Glauber dynamics of a lattice gas on the star lattice 3.12.12

Every site of the star lattice 3.12.12 (each site has 2 triangle bonds and 1 linking bond) has a particle (●) or none (○). A configuration's weight has a factor 3 per bond with both ends occupied and 2/3 per particle. At rate 1 each site is redrawn given the rest. Bound the generator's least nonzero decay rate Δ, for all large periodic systems whose sides are multiples of 6 cells.

All bounds and ranges are rounded outwards (lower limits down, upper ones up). The percentage width comes from the printed bounds.

Dobrushin's bound. A one-site difference between two coupled copies heals at rate 1. It spreads to a neighbour no faster than its influence, the total variation by which it changes that neighbour's law. So Δ ≥ 1 − Σ influence. Throughout, outside neighbours are treated as independent, even if shared or adjacent, which only adds cases. A site's law, as one neighbour (the partner) changes, with one row for each value of its odds:
other neighbours | odds ●:○ without the partner | P(●) if the partner is ●, ○ | influence
triangle bond:
triangle ●, linking ● | 6:1 | 18/19, 6/7 | 12/133
triangle ●, linking ○ | 2:1 | 6/7, 2/3 | 4/21
triangle ○, linking ○ | 2:3 | 2/3, 2/5 | 4/15
linking bond:
triangle ●● | 6:1 | 18/19, 6/7 | 12/133
triangle ●○ | 2:1 | 6/7, 2/3 | 4/21
triangle ○○ | 2:3 | 2/3, 2/5 | 4/15
Here 1 − (2·4/15 + 1·4/15) gives Δ ≥ 1/5.

Pairs. Minus the generator is a sum H of projectors hₓ = 1 − (conditional average over site x), which commute unless adjacent, so H² ≥ H + Σ{h,h′} over bonds. Also {h,h′} ≥ −c(h + h′), with c the two sites' maximal correlation given the rest. The largest distinct values:
bond | their odds without each other | joint weights | c²
triangle | 2:3, 2:3 | [[4,2], [2,3]] | 8²/(6·5·6·5) = 16/225
linking | 2:3, 2:3 | [[4,2], [2,3]] | 8²/(6·5·6·5) = 16/225
So the largest c on each bond equals the largest influence, and this gains nothing on Dobrushin.

The coefficient of h may depend on the other sites, which h leaves alone. An exact check shows {h,h′} + ah + a′h′ ≥ 0 with these a, listed by the site's odds without its partner, for partner ●, ○:
linking bond: 6:1 → 0.18, −0.01; 2:1 → 0.27, 0.05; 2:3 → 0.43, 0.18
triangle bond: 6:1 → 0.18, −0.01; 2:1 → 0.27, 0.05; 2:3 → 0.43, 0.18
Over its bonds, a site's a add up to 0.18 + 2·0.18 = 0.54 amid triangle ●●, linking ●; −0.01 + 2·0.27 = 0.53 amid triangle ●●, linking ○; 0.27 − 0.01 + 0.27 = 0.53 amid triangle ●○, linking ●; 0.05 + 0.05 + 0.43 = 0.53 amid triangle ●○, linking ○; 0.43 + 2·0.05 = 0.53 amid triangle ○○, linking ●; 0.18 + 2·0.18 = 0.54 amid triangle ○○, linking ○. The largest possible sum is 0.54, so Δ ≥ 0.46.

Clusters. A semidefinite program shares the products in H² among the bonds and the connected sets of k sites, so that each set's Σb{h,h′} + Σah is ≥ 0 for every boundary. Then Δ ≥ 1 − Σa, summed over the sets that contain a site.
k | shapes | boundary cases | Δ ≥ (each a constant) | Δ ≥ (each a depends on the neighbours) | unknowns in the latter | seconds
2 | 2 | 12 | 0.199 | 0.475 | 12 | 0.02
3 | 2 | 34 | 0.319 | 0.561 | 42 | 0.04
4 | 3 | 63 | 0.422 | 0.638 | 72 | 0.2
5 | 3 | 114 | 0.477 | 0.644 | 119 | 3
Without the positive products of non-neighbours, k = 5 gives 0.534.

Upper bound. Δ ≤ ⟨H²⟩/⟨H⟩ for any test function. Take Σεₓuₓ, with u = 1, 0 on ●, ○ and ε of one sign. With dₓ = hₓuₓ, the ratio is 1 + 2Σ_bonds Re(ε*ε′)⟨dd′⟩/Σ_sites |ε|²⟨d²⟩. Each average lies between its extremes over all boundary conditions of a surrounding patch:
patch | ⟨d²⟩ | ⟨dd′⟩ triangle | ⟨dd′⟩ linking | Δ ≤
6 sites (0.01 s) | 0.0654 to 0.0958 | −0.0144 to −0.0074 | −0.0123 to −0.0068 | 0.775
10 sites (0.02 s) | 0.0666 to 0.0729 | −0.00911 to −0.00766 | −0.0085 to −0.00711 | 0.693
14 sites (0.04 s) | 0.0669 to 0.0684 | −0.0082 to −0.00771 | −0.0079 to −0.00714 | 0.671
20 sites (0.6 s) | 0.067 to 0.0676 | −0.00789 to −0.00773 | −0.0073 to −0.00717 | 0.666
Per cell, the last is 1 + (−12·0.00773 − 6·0.00717)/(6·0.0676). So 0.644 ≤ Δ ≤ 0.666, a width of 3.3% of the upper bound.